Ground-space overlaps and the gap of a 5-state chain with a matrix-product ground state

On an infinite chain with the states |0⟩, |1⟩, |2⟩, |3⟩, |4⟩, Ω has amplitudes ⋯A(s₁)A(s₂)⋯, where
A(0) = [[2,0,0], [0,−1,0], [0,0,1]]
A(1) = [[0,1,0], [0,0,0], [1,0,0]]
A(2) = [[1,0,0], [0,2,0], [0,0,1]]
A(3) = [[0,0,2], [0,0,0], [0,2,0]]
A(4) = [[0,1,0], [0,0,−2], [−1,0,0]]
In H = Σhᵢ, each h projects 2 adjacent sites on the kernel of their density matrix in Ω. Bound the bulk gap Δ.

All bounds are rounded outwards (lower ones down, upper ones up). Percentages come from the printed bounds.

The entries of A(s₁)A(s₂) give the 2-site states that occur in Ω:
(1,1): 4|00⟩ + 2|02⟩ + 2|20⟩ + |22⟩ + 2|31⟩ − 2|34⟩
(1,2): 2|01⟩ + 2|04⟩ − |10⟩ + 2|12⟩ + |21⟩ + |24⟩ + 4|33⟩ − |40⟩ + 2|42⟩
(1,3): 4|03⟩ − 2|14⟩ + 2|23⟩ + 2|30⟩ + 2|32⟩ − 2|44⟩
(2,1): −2|41⟩ + 2|44⟩
(2,2): |00⟩ − 2|02⟩ − 2|20⟩ + 4|22⟩ − 4|43⟩
(2,3): 2|04⟩ − 4|24⟩ − 2|40⟩ − 2|42⟩
(3,1): |01⟩ − |04⟩ + 2|10⟩ + |12⟩ + |21⟩ − |24⟩ − 2|40⟩ − |42⟩
(3,2): 2|03⟩ + |11⟩ + |14⟩ + 2|23⟩ − 2|30⟩ + 4|32⟩ − |41⟩ − |44⟩
(3,3): |00⟩ + |02⟩ + 2|13⟩ + |20⟩ + |22⟩ − 4|34⟩ − 2|43⟩
They span 9 of 25 dimensions. Products of length 2 span all 3×3 matrices and 3 sites have exactly 9 zero-energy states. So on any longer stretch those differ only by their end indices, and Ω is the infinite chain's only one.

Lower bounds. Let εₘ be the least nonzero level of m consecutive terms with open ends. Terms more than 1 apart commute, so their products are ≥ 0, and ‖h‖ ≤ 1. Squaring the block and adding its translates, as Knabe did, then gives Δ ≥ (mεₘ − 1)/(m − 1), which no length below makes positive. A semidefinite program also finds a γ for which H² − γH splits into positive m-term pieces and positive distant products, so Δ ≥ γ.
m | largest matrix | εₘ ≥ | unknowns in the program | γ | seconds
2 | 42 | 0.1317 | 51 | fails (≈ −0.46) | 0.05
3 | 209 | 0.1326 | 2301 | 0.0574 | 7

The transfer map E(X) = ΣA(s)XA(s)ᵀ is [[5,2,4], [0,5,4], [2,4,2]] on X₁₁,X₂₂,X₃₃ and [[0,−2,0], [0,1,2], [0,4,3]] on X₁₂,X₂₃,X₃₁ (likewise transposed). From (x + 1)²x²(x − 5)²(x − 9)(x² − 3x − 6) = 0 its top eigenvalue is λ = 9, with left eigenvector L = diag(2, 5, 4) and right R = diag(3, 2, 2). The next in modulus is 5, so the correlation length is 1.70.

Inner products of n-site ground states are entries of Eⁿ, here block by block:
E²: [[33,36,36], [8,41,28], [14,32,28]]; [[0,−2,−4], [0,9,8], [0,16,17]]
E³: [[237,390,348], [96,333,252], [126,300,240]]; [[0,−18,−16], [0,41,42], [0,84,83]]
They fix δ = ‖G_XY G_YZ − G_XYZ‖, where G projects on the zero-energy states of adjacent stretches X, Y, Z. Following Fannes, Nachtergaele and Werner, cover the chain by blocks XY of m terms, s = |X| = |Z| sites apart. Each is at least εₘ(1 − G), and those projectors add up to an operator with gap at least 1 − 2δ. Averaging over the s placements gives Δ ≥ (s/m)εₘ(1 − 2δ):
2+1+2 sites: δ ≤ 0.666, no bound
2+2+2 sites: δ ≤ 0.346, Δ ≥ (2/3)·0.1326·0.308 ≥ 0.0272
Nachtergaele's martingale method instead sorts an excitation by the leftmost site Z at which it leaves the ground space. If YZ has n sites and m terms, X is infinite and δ√n < 1, then Δ ≥ εₘ(1 − δ√n)²/m:
∞+2+1 sites: δ ≤ 0.382, δ√3 ≤ 0.662, Δ ≥ 0.1317·0.338²/2 ≥ 0.00752
∞+3+1 sites: δ ≤ 0.216, δ√4 ≤ 0.432, Δ ≥ 0.1326·0.568²/3 ≥ 0.0142

One site has density matrix [[21,0,0,0,0], [0,8,0,0,−4], [0,0,27,0,0], [0,0,0,24,0], [0,−4,0,0,28]]/108. A single mode Σₓe^(ikx)(Oₓ − ⟨O⟩)Ω is orthogonal to Ω, so Δ is at most its energy f/S, where f and S are the Fourier sums over all x of ⟨O₀†HOₓ⟩ and of the connected Cₓ = ⟨O₀†Oₓ⟩. The 9 best distinct bounds from the |s⟩⟨t|, with k the best multiple of π/2 or π/3 for each O:
O | ⟨O⟩ | C₀, C₁, C₂ | f | k | S | Δ ≤
|0⟩⟨0| | 7/36 | 203/1296, 1/48, 11/1296 | 0.198 − 0.00187 cos k | 0 | 0.232 | 0.846
|0⟩⟨1| | 0 | 2/27, 2/243, 1/243 | 0.0763 − 0.00603 cos k | 0 | 131/1215 | 0.652
|0⟩⟨2| | 0 | 1/4, 1/27, 10/729 | 0.3251 − 0.01220 cos k | 0 | 41/108 | 0.825
|0⟩⟨3| | 0 | 2/9, 0, 0 | 0.2547 − 0.06778 cos k | 0 | 2/9 | 0.842
|2⟩⟨3| | 0 | 2/9, 10/243, 38/2187 | 0.2927 + 0.02476 cos k | 0 | 52/135 | 0.825
|3⟩⟨0| | 0 | 7/36, 0, 0 | 0.2174 − 0.05575 cos k | 0 | 7/36 | 0.832
|3⟩⟨2| | 0 | 1/4, 10/243, 38/2187 | 0.284 − 0.0193 cos k | 0 | 223/540 | 0.641
|4⟩⟨2| | 0 | 1/4, 25/486, 79/4374 | 0.2474 − 0.009183 cos k | 0 | 425/972 | 0.545
|4⟩⟨3| | 0 | 2/9, 8/243, 4/2187 | 0.2484 − 0.006495 cos k | 0 | 121/405 | 0.810
Optimizing a plane wave of one tensor that replaces the A's on 1, 2, 3 sites (36, 180, 900 parameters, 6 s) gives Δ ≤ 0.114, 0.0993, 0.0978 at k = 0.

So 0.0574 ≤ Δ ≤ 0.0978, a width of 41% of the upper bound. Overlapping blocks reach 28% of the upper bound, and the martingale method 15%.